A spin glass with unequal bonds on the triangular lattice, repeating every 16 sites

The infinite triangular lattice consists of the integer points (x, y), with metric R² = x² + xy + y². Spins σ = ±1 have H = −Σ J σσ′, with bonds on the pairs at R² = 1. The couplings have periods (4,0) and (0,4). Counting x from 0 along each row, the rows y = 0 to 3 of a cell are abcd, efgh, ijkl, mnop. Two letters name a bond, which may cross into the next cell. Unless listed, J = 1.

Sample 1: J = −1 on ah, bc, fg, fi, im; J = −2 on dg, il; J = 2 on bn, cp, dh, hl, jn; J = −3 on bf, fj, lo, no; J = 3 on am, be, dp, eh, ip, mp.
Sample 2: J = −1 on am, bn, dg, gh, hk, im; J = −2 on ab, bc, ip, lp, mn, op; J = 2 on an, be, cg, co, ef, ei, hl; J = −3 on fi, jn; J = 3 on ae, ah, dm, eh, il, kn.
Sample 3: J = −1 on ah, be, bo, dh, dm, eh, gh, im, mp, no, op; J = −2 on ad, fg; J = 2 on ae, an, co, el, hk, ip, jm; J = −3 on cg, dg, il, jn, mn; J = 3 on ab, bf, cd, hl.
Sample 4: J = −1 on am, bc, cd, eh, kn, lo, lp, no; J = −2 on op; J = 2 on ad, ae, an, bf, dp, fi, gj, hk, jk; J = −3 on bn, bo, cf, co; J = 3 on ab, ah, be, cg, cp, dm, hl, jn.

Bound each sample's ground-state energy per cell, E₀, over all configurations of the infinite lattice.

Per cell, E = −S + 2W, where S is the sum of the strengths |J|, and W is that sum over the broken (positive) terms. A loop with a negative product of J is frustrated: it must break a bond. If such loops are weighted so that those through each term add to at most its strength, their total weight is at most W. Those tried here repeat no letter, and loops must close in the infinite lattice.

Sample 1 has S = 75. Its shortest candidates have 3 terms (adh, aeh, bco, bef, bno, cdg, cfg, dgh, efi, eil, ijm, ilp, imp, klo, kno, lop), and the best weights give W ≥ 9. Breaking ah, bo, cg, ef, el, gh, im, ko, lp in every cell would pay for these, but gives dgkh no break. Allowing up to 4, 5, 6 terms (36, 80, 192 candidates) gives 10, 23/2, 12.
The certificate puts weight 1 on aeh, bno, bef, cfg, dgh, imp, kno, colp, dgkh, belijf, behlif, ehlopi. So E₀ ≥ −75 + 2·12 = −51.
Setting σ = −1 only on c, d, e, f, o, p, and reversing all spins with each step of (4,0), breaks ae, be, bo, cg, dh, ei, im, ko, lp, so W = 12 and E₀ = −51. The shortest loops proved 75% of W. A ground state can break terms with spare strength only at zero density, and here these are ab, ad, am, an, bc, bn, cd, cp, dm, dp, fj, gj, ip, jk, jm, jn, kl, lo, mn, mp, no.

Sample 2 has S = 77. Its shortest candidates have 3 terms (abe, adm, bcf, bco, bno, cdg, cop, efi, fij, hkl, ijm, jkn), and the best weights give W ≥ 12. Breaking ab, ad, bf, bo, cd, cp, ef, hk, ij, jk in every cell would pay for these, but gives aebn no break. Allowing up to 4, 5 terms (38, 98 candidates) gives 14, 15.
The certificate puts weight 2 on abe, efi; 1 on bno, bcf, cop, fij, hkl, jkn, admn, cdpo, gjnk, ahdmn, ahgdm. So E₀ ≥ −77 + 2·15 = −47.
Setting σ = +1 only on c, d, f, g, j, m, p breaks ab, ad, bf, bn, co, dg, dh, ef, gk, hk, ij, jk, so W = 15 and E₀ = −47. The shortest loops proved 80% of W. Strength is spare on ae, ah, bc, cg, eh, el, fg, hl, il, im, ip, jm, jn, kn, ko, lo, lp, mp.

Sample 3 has S = 75. Its shortest candidates have 3 terms (abe, adh, amn, bco, bef, cop, dgh, ehl, eil, fgj, ghk, ijm, ilp, jkn, kno, lop), and the best weights give W ≥ 12. Breaking ah, am, bc, be, cp, eh, ei, fj, gh, ij, kn, lp in every cell would pay for these, but gives admn no break. Allowing up to 4 terms (46 candidates) gives 13.
The certificate puts weight 1 on amn, adh, bef, bco, cop, eil, ehl, fgj, ghk, ijm, ilp, kno, admn. So E₀ ≥ −75 + 2·13 = −49.
Setting σ = +1 only on g, h, j, k, l, m, o breaks ad, am, be, co, el, fj, gh, ij, kn, lp, so W = 13 and E₀ = −49. The shortest loops proved 92% of W. Strength is spare on ab, ae, bf, bn, cd, cf, cg, dg, dp, fg, fi, hk, hl, il, ip, jk, jm, jn, kl, lo, mn, mp.

Sample 4 has S = 82. Its shortest candidates have 3 terms (abn, adm, aeh, amn, bco, bno, cdg, cdp, cfg, ehl, ilp, jkn, klo, lop), and the best weights give W ≥ 11. Breaking am, an, bc, cd, eh, fg, kl, kn, lp, no in every cell would pay for these, but gives bfco no break. Allowing up to 4 terms (38 candidates) gives 13.
The certificate puts weight 2 on abn; 1 on adm, bno, bco, cfg, cdg, ehl, ilp, jkn, klo, bfco, cfjg. So E₀ ≥ −82 + 2·13 = −56.
Setting σ = +1 only on o breaks am, bc, bn, cd, cf, eh, kn, ko, lp, so W = 13 and E₀ = −56. The shortest loops proved 85% of W.

All this took 0.3 s, with the cell's loops already listed.